Closed-form bounds for a C₁₈H₁₄ hydrocarbon with three hexagons in the Hubbard model

The molecule is C₁₈H₁₄, with the SMILES C=Cc1cccc2ccc(-c3ccccc3)cc12. Its 18 carbons, numbered in that order, have one π orbital each, and the 20 bonds are 1–2–…–16, 17–18, 3–18, 7–18, 10–17 and 11–16. The Hamiltonian is H = −t Σ hᵢⱼ + U Σ nᵢ↑nᵢ↓, where hᵢⱼ = Σσ (c†ᵢσ cⱼσ + h.c.) hops along a bond. Here t = 1 and U = 4, so energies are in units of t.

We bracket E₀, the lowest energy of this finite lattice model with 18 π electrons, from the bond graph and its spectrum. Working figures are rounded, while bounds come from interval arithmetic.

Bounds are rounded outwards (lower ones down, upper ones up), and working figures to the nearest. Gaps and percentages come from the printed bounds, and a percentage after “at least” is rounded down.

The graph is bipartite, with the nine atoms 1, 3, 5, 7, 9, 11, 13, 15 and 17 on one sublattice and nine on the other, so by Lieb's theorem the ground state has spin 0. Its adjacency matrix A has no zero eigenvalues, and the eigenvalues are ±x, where y = x² solves y⁹ − 20y⁸ + 163y⁷ − 707y⁶ + 1792y⁵ − 2743y⁴ + 2524y³ − 1334y² + 360y − 36 = 0. So x = 2.4199, 2.1396, 1.7321, 1.5139, 1.2007, 1 (twice), 0.7818 and 0.4708. Dropping the repulsion gives E₀ ≥ −2Σx ≥ −24.518.

At half filling the repulsion equals 2Σ(nᵢ − 1)². Give each atom all of its repulsion and half of each hop. Its d neighbours act as one orbital with hopping √d/2, so that star's lowest energy is 1 − √(1 + d). With one of degree 1, 12 of degree 2 and five of degree 3, E₀ ≥ −0.4143 − 12×0.7321 − 5×1.0000 = −14.1995.

Langer and Mattis's bound splits H − 18 by spin, into two copies of Tσ + Σsᵢ(nᵢσ − ½), where Tσ is one spin's hopping and sᵢ = 2nᵢ,−σ − 1 = ±1 is conserved. With s the diagonal matrix of those signs, each is at least −½tr√(A² + 1 − (As + sA)). Changing sign on one sublattice reverses only the last term, so by concavity it can be dropped:
E₀ ≥ 18 − tr√(A² + 1) ≈ 18 − 2(2.6184 + 2.3618 + 2.0000 + 1.8144 + 1.5626 + 2×1.4142 + 1.2693 + 1.1053) = −13.1204, and the certified bound is E₀ ≥ −13.121.

Counting closed walks avoids the eigenvalues. From tr A² = 40, Jensen's inequality gives E₀ ≥ 18 − 18√(20/9 + 1) ≥ −14.311. The graph has 20 bonds, 27 two-bond paths, 37 three-bond paths, five three-armed stars and three 6-cycles, so tr A⁴ = 2×20 + 4×27 = 148 and tr A⁶ = 2×20 + 12×27 + 6×37 + 12×5 + 12×3 = 682. The Gauss rule with these moments of y = x² has nodes at the roots of 38y² − 227y + 192, 1.020 and 4.954, with weights 12.499 and 5.501. It can only overestimate √(y + 1), whose fourth derivative is negative, so E₀ ≥ −13.188, which recovers 94% of the 1.190 that Jensen lost.

For upper bounds, let the two spins fill the negative levels of −A with opposite staggered potentials ±Δ. At Δ = 1.5, with ω = √(x² + Δ²), each eigenvalue ±x contributes −x²/ω to the hopping energy and Δ/ω to the total staggered moment.

x | eigenvalues | ω | x²/ω | Δ/ω
2.4199 | 2 | 2.8471 | 2.0568 | 0.5269
2.1396 | 2 | 2.6130 | 1.7520 | 0.5741
1.7321 | 2 | 2.2913 | 1.3094 | 0.6547
1.5139 | 2 | 2.1312 | 1.0754 | 0.7038
1.2007 | 2 | 1.9214 | 0.7503 | 0.7807
1.0000 | 4 | 1.8028 | 0.5547 | 0.8320
0.7818 | 2 | 1.6915 | 0.3613 | 0.8868
0.4708 | 2 | 1.5721 | 0.1410 | 0.9541

The hopping energy is −17.1112, and the moment per atom is m = 0.74946. Each atom's double occupancy is (1 − mᵢ²)/4, and uneven moments only lower the total, so this spin-density wave's repulsion is at most 18(1 − m²) ≈ 7.8896, and E₀ ≤ −9.221. A self-consistent unrestricted determinant reaches −9.256, with |n↑ − n↓| = 0.87 (1), 0.77 (2, 4, 6, 8, 17), 0.76 (5, 9, 12, 13, 14, 15, 16), 0.68 (3, 10, 11, 18) and 0.67 (7) on the atoms in brackets.

A product of singlets puts the six-electron ground state on the hexagons {3, 4, 5, 6, 7, 18} and {11, 12, 13, 14, 15, 16} (at most −3.6687 each) and the two-electron one on 1–2, 8–9 and 10–17 (2 − √8 = −0.8284 each). The other five bonds average to zero, so E₀ ≤ −9.822.

With the product of singlets, −13.121 ≤ E₀ ≤ −9.822, a gap of 34% of that state's binding energy from separate atoms. A matrix-product state of bond dimension 200 reaches −11.458, so at least 49% of that gap is on the upper side. The ground state is also a trial state at any other U′, with energy E₀ + (U′ − 4)D, where D = Σ⟨nᵢ↑nᵢ↓⟩. Langer and Mattis's bound is −18.882 at U′ = 1.5 and −8.081 at U′ = 8.5, so (−8.081 + 11.458)/4.5 ≤ D ≤ (−11.458 + 18.882)/2.5. The mean double occupancy D/18 therefore lies between 0.041 and 0.165.